A two-dimensional donor with Rashba coupling, in a Zeeman field

In effective atomic units, H = ½p² + 3(σ_xp_y − σ_yp_x) − 0.25σ_z − 1/r, with Pauli matrices σ. Enclose E, the lowest level with J_z = L_z + σ_z/2 = −3/2, in the 2D continuum.

Bounds, including intermediate ones, are rounded outwards (lower ones down, upper ones up), and each ε up to which W ≥ 0 is proved is rounded down. Gaps and percentages come from the printed numbers.

Without the attraction, H₀ has the lowest band ½p² − √((3p_y)² + (3p_x)² + 0.25²). At its minimum the spin makes an angle with the field whose cosine is 1/36, and the energy is E₀ = −3²/2 − 0.25²/18 ≈ −4.50347.

Absorbing the coupling into a matrix gauge field costs at most (9 + 9)/2, so the diamagnetic inequality gives E ≥ −2 − 9 − 0.25 = −11.25. Giving 0.09p² to the attraction puts its lowest level in this sector, n = 3/2, at −(2/9)/0.18. Then the band of H₀ − 0.09p² starts at −3²/1.64 − 0.82·0.25²/18 ≥ −5.491. Together, E ≥ −6.726. From above, the trial function r e^(−λr) with n, m, spin = 3/2, −1, ↓ has ⟨H⟩ = 0.5λ² − (2/3)λ + 0.25, and λ = 0.67 gives E ≤ 0.028.

To prove E ≥ ε, show that H − ε has no negative eigenvalue. For a share t of the kinetic energy, write H − ε = [t(p² + λ²)/2 − 1/r] + W. The bracket is diagonal in the Sturmians, which are Coulomb functions with the common exponent λ and ⟨1/r⟩ = 1. Its entries are tλn − 1, with n = radial nodes + |m| + ½, so only the first few are negative. If W ≥ 0, then W ≥ WP(PWP)⁻¹PW for any projector P (Aronszajn), and with P on a few Sturmians that leaves a finite matrix. For one function φ, with w = ⟨s, Wφ⟩ on each Sturmian s, the determinant changes sign, so that one negative eigenvalue is lifted, if ⟨φ, Wφ⟩ + Σw²/(tλn − 1) < 0. Sturmians left out of a table have w = 0.

Take t = 0.15, λ = 3.5 and ε = −6.22. Then the band of H₀ − 0.075p² starts at −3²/1.7 − 0.85·0.25²/18 ≥ −5.29707. That is at least ε + tλ²/2 = −5.30125, so W ≥ 0. For the single Sturmian φ with n, m, spin = 3/2, −1, ↓,
  Wφ = [4.4625/r + 0.095 + 3(σ_xp_y − σ_yp_x) − 0.25σ_z]φ.
The table has each operator's element between s and φ at λ = 1. By scaling, w is their sum with the weights 0.095/3.5 ≈ 0.027143, 3 and −0.25/3.5 ≈ −0.071429, plus 4.4625 for s = φ.
s (n, m, spin) | overlap | σ_xp_y − σ_yp_x | σ_z | w | tλn − 1 | w²/(tλn − 1)
3/2, −1, ↓ | 3/2 | 0 | −3/2 | 4.610 | −0.2125 | −100.0
5/2, −1, ↓ | −√3/2 | 0 | √3/2 | −0.08537 | 0.3125 | 0.023
5/2, −2, ↑ | 0 | −√3 | 0 | −5.196 | 0.3125 | 86.39
The last column and ⟨φ, Wφ⟩ = 4.610 add up to −9.0 < 0. That lifts the bracket's only negative entry, so E ≥ −6.22.

A mixture φ = Σ c·s does better, at t = 0.18, λ = 2.5 and ε = −6.07. Then the band of H₀ − 0.09p² starts at −3²/1.64 − 0.82·0.25²/18 ≥ −5.49066. That covers ε + tλ²/2 = −5.5075. With ⟨X⟩ for ⟨s, Xφ⟩ at λ = 2.5,
  w = ⟨s, Wφ⟩ = 2.05·n·c + 2.945⟨1⟩ + 3⟨σ_xp_y − σ_yp_x⟩ − 0.25⟨σ_z⟩.
s (n, m, spin) | c | ⟨1⟩ | ⟨σ_xp_y − σ_yp_x⟩ | ⟨σ_z⟩ | w | tλn − 1 | w²/(tλn − 1)
3/2, −1, ↓ | 10 | 5.6536 | −10.392 | −5.6536 | 17.637 | −0.325 | −957.12
5/2, −1, ↓ | 1 | −2.4641 | 0 | 2.4641 | −2.7478 | 0.125 | 60.403
5/2, −2, ↑ | 6 | 6.00000 | −17.3205 | 6.00000 | −5.0415 | 0.125 | 203.33
7/2, −1, ↓ | 0 | −0.56569 | 4.2426 | 0.56569 | 10.920 | 0.575 | 207.39
7/2, −2, ↑ | 0 | −2.6833 | −2.2361 | −2.6833 | −13.940 | 0.575 | 337.95
Here Σ cw = 143.4 and the last column sums to −148.0. Their total is negative, so E ≥ −6.07.

Now P takes all Sturmians with n ≤ N. The upper bound is Rayleigh–Ritz's in the same shells, with its own λ, and both are checked in interval arithmetic.
N | functions | λ | t | lower | upper | gap/binding | seconds, given λ
3/2 | 1 | 3.5 | 0.15 | −6.22 | 0.1 | 5.0 | 0.009
5/2 | 3 | 3.5 | 0.132 | −6.04 | −5.16 | 0.70 | 0.01
7/2 | 5 | 3.5 | 0.122 | −5.89 | −5.47 | 0.34 | 0.01
11/2 | 9 | 3.5 | 0.114 | −5.787 | −5.710 | 0.061 | 0.01
15/2 | 13 | 3.5 | 0.112 | −5.7627 | −5.7488 | 0.011 | 0.01
21/2 | 19 | 3.5 | 0.112 | −5.75751 | −5.75657 | 7.5e-4 | 0.01
29/2 | 27 | 3.5 | 0.112 | −5.7571370 | −5.757113 | 1.9e-5 | 0.01
41/2 | 39 | 3.5 | 0.11 | −5.757127677 | −5.757127584 | 7.4e-8 | 0.01
With E₀ = −1297/288, the binding energy obeys 1.253655361 ≤ E₀ − E ≤ 1.253655455, and relative gaps use its lower end. The earlier lower bounds fall short of the best upper one by 438% (diamagnetic inequality), 77% (shared kinetic energy), 37% (one-function projection) and 25% (mixture).

Perturbation theory from −2/9 adds 0.25 at first order, and −18 (|m| = 2) at second order. Its total, −18.0, is below the best lower bound by 977% of the binding energy.

At N = 29/2 and λ = 3.5, a small t leaves more Sturmians with tλn < 1, and a large t makes W ≥ 0 fail sooner:
t | 1/(tλ) | W ≥ 0 is proved up to ε = | lower
0.01 | 28.6 | −4.611 | none found
0.03 | 9.52 | −4.827 | −5.75745
0.06 | 4.76 | −5.158 | −5.757195
0.112 | 2.55 | −5.757 | −5.7571370
0.22 | 1.30 | −7.120 | −7.12

The best Ritz function's moments (uncertified), with the first trial's in brackets, are ⟨1/r⟩ ≈ 1.59 (0.447), ⟨r⟩ ≈ 0.789 (2.99), ⟨σ_xp_y − σ_yp_x⟩ ≈ −3.31 (0) and ⟨σ_z⟩ ≈ −0.00760 (−1.00). The weights of abs(m) = 1 and 2 are 0.5038 and 0.4962.

Other levels, bounded the same way:
sector | level | lower | upper | level − E ≥ | ≤
J_z = 1/2 | 1 | −8.2425 | −8.2424 | −2.4854 | −2.4852
J_z = −1/2 | 1 | −8.1381 | −8.1380 | −2.3810 | −2.3808
J_z = 3/2 | 1 | −5.7742 | −5.7741 | −0.0171 | −0.0169

The sector's lowest level of H + gσ_z is concave in g, and its slope is the mean ⟨σ_z⟩. So the chords between lower bounds at ±g and E ≤ −5.757127584 enclose that mean.
g | lower at g | lower at −g | mean ≥ | ≤
0.07 | −5.757919697 | −5.756855390 | −0.0114 | −0.0038
0.007 | −5.757183493 | −5.757077059 | −0.00799 | −0.00721
0.0008 | −5.757133793 | −5.757121629 | −0.00777 | −0.00744